Anticommutation bounds for the Kitaev–Ising model on a 12-site fragment of the honeycomb lattice

With Pauli matrices X, Y, Z on 12 sites, H is the sum of
ZᵢZⱼ − 3XᵢXⱼ on i–j = 2–5, 6–7, 8–9, 10–12
ZᵢZⱼ − 3YᵢYⱼ on i–j = 1–2, 3–6, 9–10
−2ZᵢZⱼ on i–j = 2–3, 4–7, 5–8, 6–9, 10–11
Bound its lowest eigenvalue E₀.

Bounds, including those on the stars' eigenvalues, are rounded outwards (lower ones down, upper ones up). Percentages come from the printed bounds.

The 19 terms alone give E₀ ≥ −7×1 − 7×3 − 5×2 = −38. If strings P anticommute in pairs, (Σ cP)² = Σ c². Split H into such groups, and add up their minima:
  −3X₂X₅ − 3Y₁Y₂ − 2Z₂Z₃ ≥ −√22
  −3X₆X₇ − 3Y₃Y₆ − 2Z₆Z₉ ≥ −√22
  −3X₈X₉ − 2Z₅Z₈ ≥ −√13
  −3X₁₀X₁₂ − 3Y₉Y₁₀ − 2Z₁₀Z₁₁ ≥ −√22
  the 8 terms left, one by one, ≥ −9
So E₀ ≥ −7×1 − 3×√22 − √13 − 2 ≥ −26.677.

Halving some terms between two groups does better:
  Z₂Z₅ − 1.5Y₁Y₂ ≥ −√3.25
  −1.5X₂X₅ + Z₁Z₂ ≥ −√3.25
  −1.5X₂X₅ − 1.5Y₁Y₂ − 2Z₂Z₃ ≥ −√8.5
  Z₆Z₇ − 1.5Y₃Y₆ ≥ −√3.25
  −1.5X₆X₇ − 1.5Y₃Y₆ − 2Z₆Z₉ ≥ −√8.5
  −1.5X₆X₇ − 2Z₄Z₇ ≥ −2.5
  Z₈Z₉ ≥ −1
  −1.5X₈X₉ + Z₉Z₁₀ ≥ −√3.25
  −1.5X₈X₉ − 2Z₅Z₈ ≥ −2.5
  Z₁₀Z₁₂ ≥ −1
  −3X₁₀X₁₂ − 3Y₉Y₁₀ − 2Z₁₀Z₁₁ ≥ −√22
  Z₃Z₆ ≥ −1
So E₀ ≥ −4×√3.25 − 2×√8.5 − 2×2.5 − 3×1 − √22 ≥ −25.733.

Or split H into stars, each with half of each of one site's bonds. Their lowest eigenvalues are at least −2 for {1,12}, −3.099 for {2,6,9,10}, −2.303 for {3,5,7,8} and −1 for {4,11}, so E₀ ≥ −27.608.

From above, take a stabilizer state with X₂X₅ = X₈X₉ = X₁₀X₁₂ = Y₃Y₆ = Z₄Z₇ = +1 and Z₂Z₅ = Z₈Z₉ = Z₁₀Z₁₂ = Z₃Z₆ = −1. The other 10 terms average 0, as each anticommutes with one of these (Z₆Z₇ with Y₃Y₆, X₆X₇ with Z₃Z₆, Z₁Z₂ with X₂X₅, Y₁Y₂ with Z₂Z₅, Z₉Z₁₀ with X₈X₉, Y₉Y₁₀ with Z₈Z₉, Z₂Z₃ with X₂X₅, Z₅Z₈ with X₂X₅, …). So E₀ ≤ −4×3 − 2 − 4×1 = −18.

A Lanczos vector on 4096 states certifies E₀ ≤ −22.84995. Relative to that upper bound, the groups are 13% off, the stars 21% and the stabilizer state 21%. A moment bound minimizes ⟨H⟩ requiring only ⟨O†O⟩ ≥ 0, for O in the span of 1 and:
  the 36 single Paulis (90 moments after symmetry): E₀ ≥ −36.938, 62% off
  the 19 terms, knowing only which anticommute (Lovász): E₀ ≥ −24.801, 8.5% off
  the terms, with their true products (166 moments): E₀ ≥ −24.801, 8.5% off
  + all strings on a site or bond (440 moments, 0.1 s): E₀ ≥ −23.323, 2.1% off
  + products of touching terms (950 moments, 0.5 s): E₀ ≥ −22.911, 0.27% off
  + products of any two terms (2993 moments, 10 s): E₀ ≥ −22.85035, 0.0018% off

Uncertified means of each type of term:
term | Lovász | last relaxation | a ground state
ZZ on 2–5, 6–7, 8–9, … | −0.826 | −0.636 | −0.637
XX | 0.619 | 0.580 | 0.580
ZZ on 1–2, 3–6, 9–10 | −0.799 | −0.739 | −0.739
YY | 0.582 | 0.634 | 0.634
ZZ on 2–3, 4–7, 5–8, … | 0.645 | 0.543 | 0.543